Ground state of 7 logarithmic charges on the real line beside 1 fixed charge

7 classical unit charges move on the real line, with the pair energy −ln|x − x′|. Each also has the energy U(x) = x²/2 − (3/2)x − 2 ln|x|, from a displaced harmonic trap and a charge 2 fixed at 0. Find the lowest energy E₀, and how many charges lie on each side of 0.

Bounds, including the cost of any other n, are rounded outwards (lower ones down, upper ones up). Gaps come from the printed bounds.

With the order fixed, and the number n of charges left of 0, every term is convex, so the energy lies above its tangent plane and a stationary point is that sector's minimum. Following Stieltjes, let y = Π(x − x_i). The force on x_i from the other mobile charges is y″/(2y′), and must equal U′ = x − 3/2 − 2/x. So xy″ + (−2x² + 3x + 4)y′ vanishes at all 7 zeros of y, and is a multiple of y. The leading power fixes the factor as −14x + λ, with λ still free.

Moving −14xy to the left leaves a tridiagonal eigenvalue problem for λ:
1 ↦ 14x
x ↦ 12x² + 3x + 4
x² ↦ 10x³ + 6x² + 10x
x³ ↦ 8x⁴ + 9x³ + 18x²
x⁴ ↦ 6x⁵ + 12x⁴ + 28x³
x⁵ ↦ 4x⁶ + 15x⁵ + 40x⁴
x⁶ ↦ 2x⁷ + 18x⁶ + 54x⁵
x⁷ ↦ 21x⁷ + 70x⁶
The leading minors of λ minus this matrix, by the three-term recursion, are
λ
λ² − 3λ − 56
λ³ − 9λ² − 158λ + 336
λ⁴ − 18λ³ − 257λ² + 2298λ + 7056
λ⁵ − 30λ⁴ − 265λ³ + 7398λ² + 14872λ − 159936
λ⁶ − 45λ⁵ − 55λ⁴ + 15693λ³ − 34418λ² − 934536λ + 705600
λ⁷ − 63λ⁶ + 539λ⁵ + 23163λ⁴ − 259652λ³ − 1912980λ² + 14314896λ + 21845376
λ⁸ − 84λ⁷ + 1722λ⁶ + 18144λ⁵ − 738375λ⁴ + 1342692λ³ + 59305996λ² − 147932400λ − 557536896

The last has 8 real roots. Each gives a y with a different n, as isolating its zeros in interval arithmetic shows, so every sector is covered. Σx and E use the unrounded zeros.
λ | Σx | zeros | n | E, at least
−16.032 | 18.516 | 0.653, 1.257, 1.891, 2.552, 3.25, 4.011, 4.902 | 0 | −16.9486
−9.047 | 15.024 | −1.457, 0.911, 1.612, 2.318, 3.05, 3.837, 4.752 | 1 | −19.642562
−2.136 | 11.568 | −1.84, −0.946, 1.253, 2.042, 2.823, 3.646, 4.59 | 2 | −19.5651
5.12 | 7.94 | −2.132, −1.306, −0.641, 1.662, 2.539, 3.417, 4.4 | 3 | −16.8299
12.989 | 4.005 | −2.386, −1.599, −0.97, −0.454, 2.131, 3.118, 4.165 | 4 | −11.3436
21.556 | −0.278 | −2.62, −1.858, −1.25, −0.745, −0.338, 2.68, 3.853 | 5 | −2.9108
30.815 | −4.907 | −2.839, −2.097, −1.504, −1.005, −0.59, −0.262, 3.39 | 6 | 8.7241
40.736 | −9.868 | −3.047, −2.32, −1.739, −1.246, −0.826, −0.479, −0.211 | 7 | 23.9050
Each sector attains its E, so −19.642562 ≤ E₀ ≤ −19.642561, with n = 1. Any other n costs at least 0.077 more. For n = 1, y ≈ x⁷ − 15.02x⁶ + 84.09x⁵ − 201.8x⁴ + 110.5x³ + 365.7x² − 624.2x + 276.0.

Cluster bounds, for comparison. Averaging over all subsets of m charges, E is 42/(m(m − 1)) times the mean energy of a subset in the weaker field tU, with t = (m − 1)/6. The same equation gives a subset's minimum. The last column is the gap per pair, relative to the unit coupling.
m | t | best positions | minimum | factor | lower bound | gap
2 | 1/6 | −1.309, 3.374 | −1.46386 | 21 | −30.742 | 53%
3 | 1/3 | −1.39, 1.958, 4.013 | −3.85493 | 7 | −26.985 | 35%
4 | 1/2 | −1.423, 1.44, 2.814, 4.326 | −6.93734 | 7/2 | −24.281 | 22%
5 | 2/3 | −1.44, 1.176, 2.215, 3.295, 4.519 | −10.62232 | 21/10 | −22.307 | 13%
6 | 5/6 | −1.451, 1.017, 1.854, 2.706, 3.611, 4.653 | −14.86600 | 7/5 | −20.813 | 5.6%